Electron capture from Be³⁺ (n = 3) into F⁸⁺ (n = 6)

An electron in ℝ³ has H = −½Δ − 9/r_A − 4/r_B in atomic units, with A and B fixed R apart. In ξ = (r_A+r_B)/R and η = (r_B−r_A)/R, the level 6hδ of FBe¹²⁺ has axial angular momentum m = 2, no node in ξ and 3 nodes in η, and 7iδ has one more in η (the names are those of the united atom). How close do their energies E come for 15 ≤ R ≤ 22?

Bounds are rounded outwards (lower ones down, upper ones up). Percentages and the tables' bounds on the gap come from the printed numbers.

A's n = 6 parabolic state with n₁ = 0, n₂ = 3 has E ≈ −9/8 − 4/R − 12/R² − 152/(9R³), and B's n = 3 state with n₂ = 0 has E ≈ −8/9 − 9/R + 81/(4R³). To order 1/R these uncertified curves meet at 5/(17/72) = 21.2, and with all their terms at 17.8. Their combinations have 3 + 0 = 3 or 4 nodes in η.

With E = −2p²/R², 2r_Ar_B(H−E) is the sum of X = −∂(ξ²−1)∂ + 4/(ξ²−1) + p²(ξ²−1) − 13Rξ on ξ > 1 and Y = −∂(1−η²)∂ + 4/(1−η²) + p²(1−η²) − 5Rη on |η| < 1. Both levels use X's lowest eigenvalue α, with Y's fourth or fifth β. Those never coincide, so 6hδ and 7iδ can't cross. As α + β grows with p and vanishes at a level, the level is above a trial energy exactly when α + β > 0 there. On Laguerre and Legendre series, X and Y are diagonal plus a sum of squares. Dropping the squares beyond a cut gives exact floors under α and β, and zeroing the coefficients beyond it gives ceilings.
At R = 17.9495 and p = 14.9579, 6hδ has α ≤ −165.8619 and β ≤ 165.8599, so α + β ≤ −0.002, and 7iδ has α ≥ −165.862 and β ≥ 165.864, so α + β ≥ 0.002. In Y, 223.7(1−η²) − 89.75η crests at η = −0.20 with the value 232.7, 66.8 above 6hδ's β ≈ 165.9, so the electron has to tunnel from B to A.

At 17.9495, cuts at N Laguerre and L Legendre terms give:
N | L | 6hδ | 7iδ | apart by at least | time
2 | 14 | [−1.52, −1.38] | [−1.41, −1.35] | overlap | 10 ms
2 | 16 | [−1.435, −1.388] | [−1.403, −1.383] | overlap | 10 ms
3 | 18 | [−1.3915, −1.3888] | [−1.3890, −1.3884] | overlap | 10 ms
3 | 20 | [−1.38907, −1.38889] | [−1.38898, −1.38884] | overlap | 10 ms
4 | 23 | [−1.3889059, −1.3889053] | [−1.3888647, −1.3888640] | 0.0000406 | 10 ms
5 | 26 | [−1.3889054, −1.3889053] | [−1.3888642, −1.3888641] | 0.0000411 | 10 ms

From 15 to 22 the two trade places. The last column has each one's probability (uncertified) of being on B's side of the crest in Y's potential.
R | 6hδ | 7iδ | gap ≤ | on B
15 | [−1.488, −1.487] | [−1.453, −1.452] | 0.036 | >0.99, <0.01
17.94 | [−1.38916, −1.38915] | [−1.38905, −1.38904] | 0.00012 | 0.96, 0.04
17.947 | [−1.388966, −1.388965] | [−1.388918, −1.388917] | 4.9×10⁻⁵ | 0.75, 0.25
17.9495 | [−1.38890538, −1.38890537] | [−1.38886412, −1.38886411] | 4.13×10⁻⁵ | 0.48, 0.52
17.952 | [−1.388854, −1.388853] | [−1.388804, −1.388803] | 5.1×10⁻⁵ | 0.22, 0.78
17.955 | [−1.388797, −1.388796] | [−1.388725, −1.388724] | 7.3×10⁻⁵ | 0.09, 0.91
22 | [−1.334, −1.333] | [−1.298, −1.297] | 0.037 | <0.01, >0.99

A table says nothing between its rows, but the product RE falls as R grows, by the virial theorem. So on a stretch [x, y] the gap is at least (y × 7iδ's floor at y − x × 6hδ's ceiling at x)/y. For instance,
on [21.42, 22], (21.42×1.339 − 22×1.298)/22 ≥ 0.00569;
on [20.93, 21.42], (20.93×1.345 − 21.42×1.309)/21.42 ≥ 0.00523;
on [20.51, 20.93], (20.51×1.35 − 20.93×1.318)/20.93 ≥ 0.00490;
on [17.94958, 17.94981], (17.94958×1.388903 − 17.94981×1.388857)/17.94981 ≥ 2.82×10⁻⁵;
on [17.94935, 17.94958], (17.94935×1.388908 − 17.94958×1.388863)/17.94958 ≥ 2.72×10⁻⁵;
on [17.94912, 17.94935], (17.94912×1.388913 − 17.94935×1.388868)/17.94935 ≥ 2.72×10⁻⁵;
on [15.06, 15.46], (15.06×1.484 − 15.46×1.441)/15.46 ≥ 0.00460;
on [15, 15.06], (15×1.487 − 15.06×1.451)/15.06 ≥ 0.0300.
123 stretches prove a gap of at least 2.50×10⁻⁵, 187 stretches (2.8 s) prove 3.80×10⁻⁵, and 309 stretches (5.0 s) prove 4.05×10⁻⁵. So the least gap is in [4.05×10⁻⁵, 4.13×10⁻⁵], which fixes it to 2.0%; its top end is 0.0046% of Be³⁺'s n = 3 binding energy.

The slopes of the two series differ by 5/R² − 24/R³ − 111/R⁴ = 0.0103 at R = 17.9. With that, Landau–Zener theory (no bound) gives even odds of capture in one passage at the radial speed π(4.13×10⁻⁵)²/(2 ln 2 × 0.0103) = 3.8×10⁻⁷.